Two qubits with XY exchange, and one mode with anisotropic coupling

With Pauli matrices X, Y, Z and an untruncated oscillator a, in units of a's quantum,
H = 0.5(Z₁ + Z₂) − 0.25(X₁X₂ + Y₁Y₂) + a†a + [(0.5X₂ + 0.25iY₂)a† + h.c.].
Bound the ground energy E from below, by sums of squares and by constraints on the ground state's moments.

Bounds are rounded outwards (lower ones down, upper ones up). Gaps and percentages come from the printed numbers.

H is real and commutes with Z₁Z₂(−1)^(a†a). A Ritz state with up to 6 quanta gives E ≤ −1.27084012, which is S ≈ 0.271 below the uncoupled level at −1.000. Dropping the square A†A with A = 0.5X₂ + 0.25iY₂ + a leaves −0.3125 + 0.5Z₁ + 0.75Z₂ − 0.25(X₁X₂ + Y₁Y₂), so E ≥ −1.5625, a gap of 1.1 S.

Any other squares A†A may be dropped too, if what remains acts on the qubits alone. Letting A combine a, a† and qubit operators of the same symmetry gives −1.3037, closing 89% of that gap. Further terms in A, the best pair first, with the runners-up in brackets:
Z₁Z₂a and Z₁Z₂a†: −1.27161, 99.7% closed (in their place, the pair with Z₂a would reach about −1.27177 and that with Y₁Y₂a −1.29280).

Pruned and rounded, such a certificate is H = R + Σ Qᵢⱼvᵢ†vⱼ, with Q positive semidefinite and given by its lower triangle:
v = (X₁, iY₁, X₂, Z₁X₂, iZ₁Y₂, a, a†, Z₁Z₂a, Z₁Z₂a†),
Q = [0.166; −0.163, 0.172; 0.003, −0.017, 0.07; 0.112, −0.127, 0.073, 0.338; −0.125, 0.092, 0.045, −0.236, 0.438; 0.011, 0.007, 0.054, 0.074, −0.1, 0.187; −0.011, 0.007, −0.002, −0.074, 0.094, −0.028, 0.028; −0.039, −0.036, 0.188, 0.144, 0.327, −0.031, 0.032, 0.743; −0.039, 0.036, −0.006, −0.106, 0.121, −0.032, 0.031, 0.028, 0.042].
Expanding reproduces H's terms with oscillators, for example:
X₂a: 0.054 − 0.002 + 0.327 + 0.121 = 0.5
iY₂a: −0.144 − 0.106 = −0.25
a†a: 0.187 + 0.028 + 0.743 + 0.042 = 1
X₁a: 0.011 − 0.011 = 0
iY₁a: −0.007 + 0.007 = 0
X₁Z₂a: −0.036 + 0.036 = 0
iY₁Z₂a: 0.039 − 0.039 = 0
Z₁X₂a: 0.074 − 0.074 = 0
iZ₁Y₂a: −0.188 − 0.006 + 0.1 + 0.094 = 0
a²: −0.028 + 0.028 = 0
What remains is R = −1.254 + 0.028(Z₁ + Z₂) − 0.002X₁X₂ + 0.028Z₁Z₂, whose lowest eigenvalue gives E ≥ −1.284. This short version closes 95% of the first gap.

Allowing every A that is linear in the oscillator is the same as minimizing ⟨H⟩ over moments of degree 2 with all ⟨A†A⟩ ≥ 0, and gives −1.27084086. An eigenstate also has ⟨[H, O]⟩ = 0.
A ground state has ⟨O†[H, O]⟩ ≥ 0 as well, since O cannot lower its energy. One case limits the fourth moment:
O = a²: ⟨X₂a†²a + 0.5iY₂a†²a + 2a†²a²⟩ ≤ 0.

In the table O runs over the products whose commutator fits the degree, and ⟨Oᵢ†[H, Oⱼ]⟩ is a positive matrix.
constraints | moments | lower bound | gap/S | time
degree 2: squares | 27 | −1.27084086 | 2.7e-6 | 10 ms
and [H, O] | 27 | −1.27084030 | 6.6e-7 | 20 ms
and O†[H, O] | 27 | −1.27084017 | 1.8e-7 | 40 ms
degree 4: squares alone | 65 | −1.27084086 | 2.7e-6 | 30 ms
and O†[H, O] for O = a² | 65 | −1.27084015 | 1.1e-7 | 30 ms
and [H, O] | 65 | −1.27084014 | 7.4e-8 | 40 ms
and O†[H, O] | 65 | −1.27084013 | 3.7e-8 | 80 ms
Squares of degree 4 alone gain nothing, as their quartic terms cannot cancel. The solver's residuals are bounded with the ground state's ‖aᵏψ‖ ≤ 0.75ᵏ, which follows from taking those powers for O. Maximizing ⟨H⟩ under the last row's constraints gives E ≤ −1.2708401 with no trial state.

With ⟨H⟩ held below the Ritz bound, the sixth row encloses these moments of the equal mixture of ground states:
moment | first row's optimum (uncertified) | proved
⟨Z₁⟩ | −0.984 | [−0.9842, −0.9841]
⟨Z₂⟩ | −0.770 | [−0.7702, −0.7701]
⟨X₁X₂⟩ | 0.078 | [0.0783, 0.0784]
⟨Y₁Y₂⟩ | 0.038 | [0.0375, 0.0376]
⟨X₂a⟩ | −0.352 | [−0.3522, −0.3521]
⟨iY₂a⟩ | 0.289 | [0.2886, 0.2887]
⟨a²⟩ | 0.104 | [0.1039, 0.1040]
⟨a†a⟩ | 0.132 | [0.1318, 0.1319]